The order of the low levels of two electrons on four charges 5/4 (line with spacings R, 2R and R, R = 1.5 bohr)

Two electrons move in the continuum around fixed point charges: X(1), X(2), X(3) and X(4) lie on a line in that order, with spacings R, 2R and R, where R = 1.5. In atomic units Ĥ = h₁ + h₂ + 1/r₁₂, with h = −∇²/2 − (5/4)/r_X(1) − (5/4)/r_X(2) − (5/4)/r_X(3) − (5/4)/r_X(4). Energies omit the Coulomb energy among the centres, 2·(25/16)/1.5 + (25/16)/3 + 2·(25/16)/4.5 + (25/16)/6 ≈ 3.559. The point group is D∞h, of whose rotations about the z axis only multiples of 45° are used to sort the states. Levels are numbered 1¹Σg⁺, 2¹Σg⁺, … in each sector. How much of their order can be proved?

Bounds are rounded outwards (lower ones down, upper ones up). Gaps come from the printed numbers.

The states of h below −0.589 are counted by the eigenvalues above 1 of its Birman–Schwinger kernel. Expanding that in 1540 Sturmians, with a bound on the rest, shows that eigenvalue number 27 is at most 0.986, so there are only 26: 6×σg + 4×σu + 3×πu + 2×πg + δg + δu + φu. Gaussian orbitals |i⟩ approximate those, and πg + σg + πu more allow for correlation. Bounds on their residuals prove h ≥ Σ eᵢ|i⟩⟨i| − 0.589(1 − P), where P projects on all 31. These are the main ones used below, with their radius about the centre of charge, their mean inverse distance from each kind of centre (which shows where they sit) and their e:

orbital | √⟨r²⟩ | ⟨1/r_X(1)⟩ | ⟨1/r_X(2)⟩ | e
1σg | 2.24 | 0.56 | 0.77 | −2.4020
1σu | 2.42 | 0.62 | 0.75 | −2.3432
2σg | 2.66 | 0.61 | 0.53 | −1.7265
2σu | 2.94 | 0.63 | 0.61 | −1.5195
1πu | 2.7 | 0.32 | 0.43 | −1.3149
3σg | 3.3 | 0.30 | 0.44 | −1.1287

Without repulsion a configuration has its bare energy, the sum of its e. A state with an electron outside P is only known to lie above −2.4020 − 0.589 = −2.9910, a ceiling on every bound from these orbitals. Bazley's projection restores part of the repulsion: by Cauchy–Schwarz, 1/r₁₂ is at least the operator that is (Q r₁₂ Q)⁻¹ on a set Q of configurations and 0 elsewhere, so that replacement lowers every level. Here Q holds all 961 products, and the true Ĥ in the same space gives upper bounds (36 s). Each gap is relative to the level's distance below the one-electron ion at −2.401.

level | leading configuration (uncertified) | its bare energy | lower | upper | gap
1¹Σg⁺ | (1σg)² 59% | −2.4020 − 2.4020 = −4.8040 | −4.500 | −4.496 | 0.19%
1³Σu⁺ | 1σg 1σu 99% | −2.4020 − 2.3432 = −4.7452 | −4.495 | −4.491 | 0.19%
1¹Σu⁺ | 1σg 1σu 86% | −2.4020 − 2.3432 = −4.7452 | −4.056 | −3.998 | 3.6%
2¹Σg⁺ | (1σu)² 51% | −2.3432 − 2.3432 = −4.6864 | −4.043 | −3.982 | 3.9%
1³Σg⁺ | 1σg 2σg 84% | −2.4020 − 1.7265 = −4.1285 | −3.816 | −3.810 | 0.43%
2³Σu⁺ | 1σu 2σg 76% | −2.3432 − 1.7265 = −4.0697 | −3.757 | −3.748 | 0.67%
2¹Σu⁺ | 1σu 2σg 55% | −2.3432 − 1.7265 = −4.0697 | −3.747 | −3.728 | 1.4%
3¹Σg⁺ | 1σg 2σg 64% | −2.4020 − 1.7265 = −4.1285 | −3.745 | −3.722 | 1.7%
3³Σu⁺ | 1σg 2σu 75% | −2.4020 − 1.5195 = −3.9215 | −3.520 | −3.490 | 2.8%
2³Σg⁺ | 1σu 2σu 80% | −2.3432 − 1.5195 = −3.8627 | −3.478 | −3.450 | 2.7%
1³Πu | 1σg 1πu 84% | −2.4020 − 1.3149 = −3.7169 | −3.416 | −3.410 | 0.59%
1¹Πu | 1σg 1πu 77% | −2.4020 − 1.3149 = −3.7169 | −3.397 | −3.390 | 0.71%
1¹Πg | 1σu 1πu 65% | −2.3432 − 1.3149 = −3.6581 | −3.383 | −3.378 | 0.51%
1³Πg | 1σu 1πu 70% | −2.3432 − 1.3149 = −3.6581 | −3.376 | −3.370 | 0.62%
3¹Σu⁺ | 1σg 2σu 33% | −2.4020 − 1.5195 = −3.9215 | −3.345 | −3.275 | 8.0%
4¹Σg⁺ | 1σg 3σg 38% | −2.4020 − 1.1287 = −3.5307 | −3.341 | −3.286 | 6.2%
3³Σg⁺ | 1σg 3σg 86% | −2.4020 − 1.1287 = −3.5307 | −3.247 | −3.238 | 1.1%

The same calculation puts every other level at −3.209 or above, so exactly 7·1 + 2·2 + 6·3 + 2·6 = 41 states lie lower, counting each level's spin and spatial degeneracy. The proved order is 1¹Σg⁺ < 1³Σu⁺ < {1¹Σu⁺, 2¹Σg⁺} < 1³Σg⁺ < 2³Σu⁺ < {2¹Σu⁺, 3¹Σg⁺} < 3³Σu⁺ < 2³Σg⁺ < 1³Πu < 1¹Πu < 1¹Πg < 1³Πg < {3¹Σu⁺, 4¹Σg⁺} < 3³Σg⁺, with overlapping enclosures in braces. Repulsion puts 2³Σu⁺ below 3¹Σg⁺, although 1σu 2σg starts 0.0588 above 1σg 2σg.

Separate Temple–Lehmann bounds with correlated Gaussians narrow 1¹Σg⁺ to [−4.4966698, −4.4966587], 1³Σu⁺ to [−4.49205544, −4.49205151] and 1¹Σu⁺ to [−4.0106787, −4.0106054].

Where one configuration makes up at least half of both a triplet and a singlet of the same symmetry, the best of these enclosures test Hund's rule. The means are those of the pure configuration in each spin:

configuration | levels | ⟨r₁₂⟩ | ⟨1/r₁₂⟩ | singlet − triplet | lower level
1σg 1σu | 1³Σu⁺, 1¹Σu⁺ | 4.18, 1.56 | 0.260, 0.849 | [0.48137281, 0.48145004] | triplet
1σg 2σg | 1³Σg⁺, 3¹Σg⁺ | 3.22, 2.90 | 0.379, 0.572 | [0.065, 0.094] | triplet
1σu 2σg | 2³Σu⁺, 2¹Σu⁺ | 3.45, 2.85 | 0.387, 0.557 | [0.001, 0.029] | triplet
1σg 1πu | 1³Πu, 1¹Πu | 3.34, 3.11 | 0.358, 0.422 | [0.013, 0.026] | triplet
1σu 1πu | 1³Πg, 1¹Πg | 3.36, 3.31 | 0.357, 0.400 | [−0.013, −0.002] | singlet